Young-diagram inequalities for an SU(3) strip with three sites and one pentagon per cell

For each n ∈ ℤ, the sites aₙ, bₙ and cₙ have three states (colours), P swaps two sites, and

H = Σₙ [2 [P(aₙ, bₙ) + P(aₙ, cₙ) + P(cₙ, aₙ₊₁)] + 3 P(bₙ, bₙ₊₁)].

Bound the ground-state energy per cell, e, in exact rationals.

Bounds and percentage ranges are rounded outwards (lower ends down, upper ends up), but values after ≈ are rounded to the nearest. The gap and percentages come from the printed bounds.

Averaged over n, let x = ⟨P(aₙ, bₙ)⟩, y = ⟨P(aₙ, cₙ) + P(cₙ, aₙ₊₁)⟩/2 and z = ⟨P(bₙ, bₙ₊₁)⟩, so that e = 2x + 4y + 3z. A block here is two groups of sites, with one coupling inside each and one between them. The sum P(A) of all swaps in a group equals Σ(column − row) over the boxes of its Young diagram, which has at most three rows and is written by row lengths. The swaps across are P(A; B) = P(A ∪ B) − P(A) − P(B), and α⊗β → γ gives the diagrams of A, B and A ∪ B. A block's lowest level, averaged over its images under the lattice's symmetries, is a linear inequality on the means, and a linear program combines these.

Single bonds give x ≥ −1, y ≥ −1 and z ≥ −1, so e ≥ −2 − 4 − 3 = −9. Such blocks of three gain nothing in x, y and z alone.

Blocks of four sites:
- P(c₁, b₂, c₂; a₂) is least for [21]⊗[1] → [211], at −2 − 0 = −2, so x + 2y ≥ −2 (the last optimum had −3).
- P(b₁, a₂, b₃; b₂) is least for [21]⊗[1] → [211], at −2 − 0 = −2, so x + 2z ≥ −2 (was −3).
Then e = (1/2)(x + 2y) + (3/2)(x + 2z) + 3y ≥ −1 − 3 − 3 = −7. An optimal point is x = 0, y = −1, z = −1. Such blocks of five or six gain nothing in x, y and z alone.

Bring in the uncoupled p = ⟨P(aₙ, aₙ₊₁)⟩, which must cancel in the end:
- P(c₁, b₂, c₂, a₃; a₂) is least for [22]⊗[1] → [221], at −2 − 0 = −2, tied with [31]⊗[1] → [311], so x + 2y + p ≥ −2.
- P(a₁, c₁, b₂, c₂, a₃; a₂) is least for [32]⊗[1] → [321], at 0 − 2 = −2, tied with [41]⊗[1] → [411], so x + 2y + 2p ≥ −2.
- 2P(a₁, a₂; c₁) − P(a₁, a₂) is least for [11]⊗[1] → [111], at 2(−3 + 1) − (−1) = −3, tied with [2]⊗[1] → [21], so 4y − p ≥ −3.
Then e = (1/4)(x + 2y + p) + (1/4)(x + 2y + 2p) + (3/2)(x + 2z) + (3/4)(4y − p) ≥ −1/2 − 1/2 − 3 − 9/4 = −25/4 = −6.25. An optimal point is x = −1/2, y = −3/4, z = −3/4, p = 0.

All two-group blocks of up to six among seven consecutive sites (ordered a₁, b₁, c₁, a₂, …), with 13 unknowns, give e ≥ −6.2235 from 12 inequalities, a separate certificate that is not printed. The uncoupled p was picked with hindsight, by trying subsets of the means in this program's certificate.

From above, take products of antisymmetrized blocks. A swap is −1 inside one, and between blocks its mean is the chance of equal colours. Periods of 1, 2, 3 and 4 cells were searched.
- Single sites, repeated every two cells: give colour 1 to a₁, a₂, colour 2 to b₁, c₁, c₂ and colour 3 to b₂. Then x = 0, y = 0 and z = 0, so e ≤ 0.
- Pairs, repeated every three cells: antisymmetrize c₁a₂ in colours {1, 2}, b₂b₃ in colours {1, 3}, c₂a₃ in colours {2, 3} and c₃a₄ in colours {1, 3}; give colour 2 to b₁. Then x = (0 + 2×1/4)/3 = 1/6, y = (−3×1 + 3×1/4)/6 = −3/8 and z = (2×0 − 1)/3 = −1/3, so e ≤ −13/6 ≈ −2.1667.
- Up to three sites, repeated every three cells: antisymmetrize a₁c₁a₂ in a singlet, b₁b₂b₃ in a singlet and c₂a₃c₃ in a singlet. Then x = 1/3, y = (−4×1 + 2×1/3)/6 = −5/9 and z = (−2×1 + 1/3)/3 = −5/9, so e ≤ −29/9 ≈ −3.2222.

Numerically, weighted clusters of 9 sites certify e ≥ −5.798 (0.6 s for the best cluster tried), and a matrix-product state of bond dimension 32 certifies e ≤ −4.794 (4 s). The gap between the rational bounds −6.2235 (from all two-group blocks) and −29/9 is 3.001, about 39% of the best upper bound's depth below the infinite-temperature energy of 3. By the numerical bounds, the rational lower bound's own error is 14 to 48% of that gap.

The matrix-product state has x = −0.350, y = −0.628, z = −0.528 and p = 0.243 (uncertified).